Rotational levels of ⁸⁴Kr¹⁹F⁺ up to J = 80

For the ¹Σ⁺ state of ⁸⁴Kr¹⁹F⁺, let ρ = r/(1.747 Å) > 0 be the scaled bond length and z = 1 − 1/ρ. At rotational quantum number J, in cm⁻¹,

H_J = 0.3566(−d²/dρ² + J(J + 1)/ρ²) + V, V = 293600z² − 491000z³ − 488000z⁴ − 996000z⁵ + 15000000z⁶.

The constant B = 0.3566 belongs to the reduced mass 15.491 u. V was fitted to CCSD(T)/def2-TZVPP energies from 1.55 to 2.06 Å (rms error 4 cm⁻¹ about its unrounded minimum) and made to keep a single well outside that range; the rounded numbers define H_J.

Bound the lowest eigenvalue E(J) for J ≤ 80, and the rotational constant B₀ = 0.3566⟨1/ρ²⟩ of the J = 0 state. All claims are about this model, not about experiment.

Bounds, including the coefficients of linear ones, the range of B₀'s percentage change and any figure marked "at least", are rounded outwards (lower ones down, upper ones up). Gaps and percentages come from the printed numbers.

By Sturm's theorem V ≥ 184150(z − 0.00053)² − 0.14 for all z < 1. The right side is Kratzer's potential, 184150/ρ² − 368104.8/ρ + 183954.7. Its 1/ρ² term joins the centrifugal one, leaving a Coulomb problem at any J. With g = 184150/0.3566 = 516404.936 and n = ½ + √(g + (J + ½)²),

E(J) ≥ 184150·0.99947²·(1 − g/n²) − 0.14.

At J = 0, n = 719.113377 and E ≥ 255.6; at J = 80, n = 723.608004 and E ≥ 2530.6. The curve 184000(z − 0.0005)² − 1, also under V and with its own g = 515984.296, gives a lower bound β on the next level when n is raised by 1.

Trial functions ρ^p exp(−bρ) have rational moments. For J = 0 take p = 902.3 and b = 900, so that (1804.6 − k)⟨zᵏ⁺¹⟩ = (4.6 − 2k)⟨zᵏ⟩ + k⟨zᵏ⁻¹⟩ and ⟨z⟩ = 0.00255, ⟨z²⟩ = 0.000558121, ⟨z³⟩ = 3.014×10⁻⁶, ⟨z⁴⟩ = 9.27×10⁻⁷, ⟨z⁵⟩ = 4.94×10⁻⁹ and ⟨z⁶⟩ = 2.56×10⁻⁹. The kinetic energy is 0.3566·900²/1803.6 = 160.150 and ⟨V⟩ = 163.864 − 1.480 − 0.452 − 0.005 + 0.038. The sum ε, rounded up below, is an upper bound, and with the variance σ² Temple's lower bound is ε − σ²/(β − ε).

J | Kratzer's bound | p | b | ε | σ² | β | Temple's bound
0 | 255.6 | 902.3 | 900 | 322.12 | 253 | 764.3 | 321.54
20 | 404.8 | 902.7 | 900 | 471.15 | 251 | 912.9 | 470.57
40 | 836.8 | 899.1 | 895 | 903.16 | 255 | 1343.1 | 902.57
60 | 1547.5 | 896.3 | 890 | 1615.58 | 256 | 2050.9 | 1614.98
80 | 2530.6 | 889.4 | 880 | 2604.12 | 262 | 3030 | 2603.49

At J = 80 the gap between the bounds, relative to the rotational energy 2282, is 3.2% with Kratzer's curve (200 ms) and 0.028% with Temple's (80 ms, given β). Mixing in the powers ρ^(p−2) to ρ^(p+2) gives [2603.96678, 2603.96758], or 3.5×10⁻⁵% (5 ms, given β, p and b), and with ρ^(p−4) to ρ^(p+4) the gap is 8.8×10⁻⁸% (7 ms). Those nine functions give 321.984249 ≤ E(0) ≤ 321.984251, 471.010519 ≤ E(20) ≤ 471.010521, 903.019969 ≤ E(40) ≤ 903.019971, 1615.437828 ≤ E(60) ≤ 1615.437830 and 2603.967469 ≤ E(80) ≤ 2603.967471.

H_J is linear in λ = J(J + 1), so E is a minimum of linear functions and concave in λ. It lies above the chord from λ = 0 to 6480, and below the line given by the J = 0 trial function, whose ⟨1/ρ²⟩ is 1800²/(1804.6·1803.6). For all 81 values of J at once,

321.984 + 0.352157λ ≤ E(J) ≤ 322.12 + 0.354982λ.

At J = 40 (λ = 1640) this reads 899.52148 ≤ E ≤ 904.29048. The chord loses 3.5 there, against 66 for Kratzer's curve.

B₀ is the slope at λ = 0, so it lies between the slopes of the chords on either side. The operator is just as well defined for the unphysical λ = ±¼. Thirteen functions give E ≥ 321.895497957 at λ = −¼, E ≤ 321.984250021 at 0 and E ≥ 322.073002029 at ¼, so 0.35500803 ≤ B₀ ≤ 0.35500826. Zero-point motion thus changes the rotational constant of ⁸⁴Kr¹⁹F⁺ by −0.4465% to −0.4463%. Dunham's first-order estimate, with ω = 2√(0.3566·293600) and a₁ = −491000/293600 − 2, is B + 3B²(1 + a₁)/ω = 0.3550246, too high by at least 1.6×10⁻⁵.

Concavity also makes the rigid rotor E(0) + B₀λ an upper bound. Its certified excess, beside the usual centrifugal estimate (0.3566²/293600)λ², is:

J | excess | estimate
20 | [0.07710, 0.07721] | 0.076402
40 | [1.17744, 1.17783] | 1.1649
60 | [5.87580, 5.87666] | 5.8019
80 | [18.4688, 18.4704] | 18.187

At J = 80 the estimate is too low by at least 0.28.

Gaps and ratios use the printed bounds unless stated. Intermediate decimals and uncertified values are each rounded from full precision.